Confinement by zero-point motion across flat valleys

(a) A particle in four dimensions has H = −∇² + V with V = 18x²y² + x²u²/2 + 2y²u² + 2z²u² (ħ²/2m = 1). E₀ is its lowest energy. V vanishes along every axis. Show that the spectrum is discrete all the same, and enclose E₀.
(b) As in (a), with V = 18x²y² + 18x²u² + 2y²u² + 2z²u².

Bounds are rounded outwards (lower ones down, upper ones up), and the constant 1.018 is rounded down. Percentage gaps come from the rounded numbers as printed.

(a) Split each term 2kx²y² of V into equal halves. One borrows a share s of y's kinetic energy, with −s∂²/∂y² + kx²y² ≥ √(sk)|x|, and the other borrows likewise from x. What is left separates, and −μ∂²/∂x² + g|x| ≥ 1.018(μg²)^(1/3) by the first zero of Ai′. That operator has a discrete spectrum, so H has too.

Let x lend 1/4, y lend 1/4, z lend 25/36 and u lend 1/9 to each term that contains it. Then
  x: μ = 1 − 2(1/4) = 1/2, g = √((1/4)·9) + √((1/9)·(1/4)) = 3/2 + 1/6 = 5/3, μg² = 25/18
  y: μ = 1 − 2(1/4) = 1/2, g = √((1/4)·9) + √((1/9)·1) = 3/2 + 1/3 = 11/6, μg² = 121/72
  z: μ = 1 − (25/36) = 11/36, g = √((1/9)·1) = 1/3, μg² = 11/324
  u: μ = 1 − 3(1/9) = 2/3, g = √((1/4)·(1/4)) + √((1/4)·1) + √((25/36)·1) = 1/4 + 1/2 + 5/6 = 19/12, μg² = 361/216
so E₀ ≥ 1.018[(25/18)^(1/3) + (121/72)^(1/3) + (11/324)^(1/3) + (361/216)^(1/3)] > 3.88.

Upper bound. Let ψ² be Gaussian with variances (α, β, δ, ε) and mean 0, so that its kinetic energy is 1/(4α) + 1/(4β) + 1/(4δ) + 1/(4ε). Here ⟨V⟩ = 18αβ + αε/2 + 2βε + 2δε. With α = 1/4, β = 1/4, δ = 5/8 and ε = 3/8, E₀ ≤ (1 + 1 + 2/5 + 2/3) + (9/8 + 3/64 + 3/16 + 15/32) = 4699/960 < 4.90.

So 3.88 ≤ E₀ ≤ 4.90, a gap of 21% of the upper bound.

(b) Let x lend 9/25, y lend 4/25, z lend 9/25 and u lend 4/25 to each term that contains it. Then
  x: μ = 1 − 2(9/25) = 7/25, g = √((4/25)·9) + √((4/25)·9) = 6/5 + 6/5 = 12/5, μg² = 1008/625
  y: μ = 1 − 2(4/25) = 17/25, g = √((9/25)·9) + √((4/25)·1) = 9/5 + 2/5 = 11/5, μg² = 2057/625
  z: μ = 1 − (9/25) = 16/25, g = √((4/25)·1) = 2/5, μg² = 64/625
  u: μ = 1 − 3(4/25) = 13/25, g = √((9/25)·9) + √((4/25)·1) + √((9/25)·1) = 9/5 + 2/5 + 3/5 = 14/5, μg² = 2548/625
so E₀ ≥ 1.018[(1008/625)^(1/3) + (2057/625)^(1/3) + (64/625)^(1/3) + (2548/625)^(1/3)] > 4.81.

Upper bound. Here ⟨V⟩ = 18αβ + 18αε + 2βε + 2δε. With α = 1/5, β = 3/10, δ = 4/5 and ε = 1/5, E₀ ≤ (5/4 + 5/6 + 5/16 + 5/4) + (27/25 + 18/25 + 3/25 + 8/25) = 7063/1200 < 5.89.

So 4.81 ≤ E₀ ≤ 5.89, a gap of 18% of the upper bound.